Free energy of a spin-1 Heisenberg cluster of seven sites

Quantum spins a, b, c, d, e, f, g of size 1 have H = ΣJ S·S′ = 2 (a·f + a·g + c·d + c·e + f·g) + b·d + b·e + b·f + b·g. With ħ and Boltzmann's constant 1, bound F = −T ln Z at T = 5.

Bounds are rounded outwards (lower ones down, upper ones up), and the gaps between them come from the printed numbers.

There are 3⁷ = 2187 states. With X = S(S + 1) = 2, the means mₙ of Hⁿ over them are m₁ = 0, m₂ = ΣJ²XX′/3 = (5×4×2² + 4×2²)/3 = 32 and, with two triangles, afg and bfg, m₃ = (2/3)ΣΠ(JX) − ΣJ³XX′/6 = (2/3)(64 + 16) − 176/6 = 24. Exact integer traces give the next ones as 24256/9, 38840/9, 8816272/27, 58018408/81.

Adding angular momenta, 2 (a·f + a·g + f·g) ≥ −6, b·(d + e + f + g) ≥ −5 and 2 c·(d + e) ≥ −6, so H ≥ −17. Parallel spins give the ceiling 14.

Z/2187 is the mean over the spectrum of φ(x) = exp(−(1/5)x), whose derivatives alternate in sign. A Gauss, Radau or Lobatto rule replaces the spectrum by a few weighted nodes with the same first K moments. It fixes none, one or both of those two ends as nodes, and the others are the roots of an orthogonal polynomial. By Hermite's remainder it overestimates Z if it has a node at −17, and otherwise underestimates it.
K = 2: Radau gives (32/321) φ(−17) + (289/321) φ(32/17) ≈ 2.98708 + 0.61787, so F ≥ −44.863.
   Radau gives (49/57) φ(−16/7) + (8/57) φ(14) ≈ 1.3579 + 0.0085, so F ≤ −40.012.
K = 3: Lobatto gives 0.0468515 φ(−17) + 0.8605 φ(−60/103) + 0.09269 φ(14) ≈ 1.4039 + 0.9668 + 0.0056, so F ≥ −42.780.
   Gauss, from the roots of 4x² − 3x − 128, gives 0.53307 φ((3 − 11√17)/8) + 0.4669 φ((3 + 11√17)/8) ≈ 1.5369 + 0.1394, so F ≤ −41.034.
K = 4: Radau, from the roots of 9711x² − 38899x − 251240, gives 0.018502 φ(−17) + 0.64178 φ(−3.4637) + 0.3397 φ(7.469) ≈ 0.5544 + 1.2830 + 0.0763, so F ≥ −41.697.
   Radau, from the roots of 2763x² + 10946x − 58660, gives 0.35366 φ(−6.9962) + 0.5996 φ(3.035) + 0.04678 φ(14) ≈ 1.4331 + 0.3268 + 0.0028, so F ≤ −41.285.
K = 5: Lobatto, from the roots of 996777x² + 805995x − 22992920, gives 0.009617 φ(−17) + 0.47181 φ(−5.2241) + 0.4833 φ(4.416) + 0.03532 φ(14) ≈ 0.2882 + 1.3413 + 0.1998 + 0.0021, so F ≥ −41.477.
   Gauss, from the roots of 66951x³ − 61812x² − 5592403x + 371160, gives 0.202816 φ(−8.72415) + 0.61678 φ(0.066323) + 0.1804 φ(9.581) ≈ 1.16111 + 0.60865 + 0.02655, so F ≤ −41.380.
K = 6: Radau, from the roots of x³ − 5.1634x² − 66.545x + 115.24, gives 0.005037 φ(−17) + 0.3126 φ(−6.900) + 0.5523 φ(1.595) + 0.1301 φ(10.47) ≈ 0.151 + 1.243 + 0.401 + 0.016, so F ≥ −41.421.
   Radau, from the roots of x³ + 5.55096x² − 57.8814x − 131.907, gives 0.120794 φ(−10.0152) + 0.54920 φ(−2.0285) + 0.3059 φ(6.493) + 0.02413 φ(14) ≈ 0.8953 + 0.8240 + 0.0835 + 0.0015, so F ≤ −41.402.

Twenty traces took 3 s. Gaps are relative to −T ln 2187 − F, which is 2.96 at the last row's midpoint.
K | F ≥ | F ≤ | gap
6 | −41.421 | −41.402 | 0.64%
7 | −41.4105 | −41.4070 | 0.12%
8 | −41.40862 | −41.40806 | 0.019%
9 | −41.408302 | −41.408221 | 0.0027%
10 | −41.408260 | −41.408248 | 0.00041%
11 | −41.4082531 | −41.4082517 | 4.7×10⁻⁵%
For the lower bound at K = 6, the bond-by-bond floor −28 gives −41.454, and the floor −15.41 from a certified diagonalization gives −41.418.

The susceptibility has χT = tr M²e^(−H/T)/Z, with M = ΣSᶻ. The same rules bound that trace, on the spectrum weighted by M², and it is divided by the opposite bound on Z. The mean of M² over all states is ΣX/3 = 14/3, that of M²H is (2/9)ΣJXX′ = 112/9, and higher powers of H give 4832/27, 33584/27, 1451344/81, 41672624/243. With K = 12:
T | F ≥ | F ≤ | χT ≥ | χT ≤
20 | −154.594 | −154.593 | 4.082 | 4.083
10 | −78.450 | −78.449 | 3.574 | 3.575
5 | −41.409 | −41.408 | 2.771 | 2.772
5/2 | −24.541 | −24.540 | 1.777 | 1.778
5/4 | −18.09 | −18.02 | 0.89 | 1.01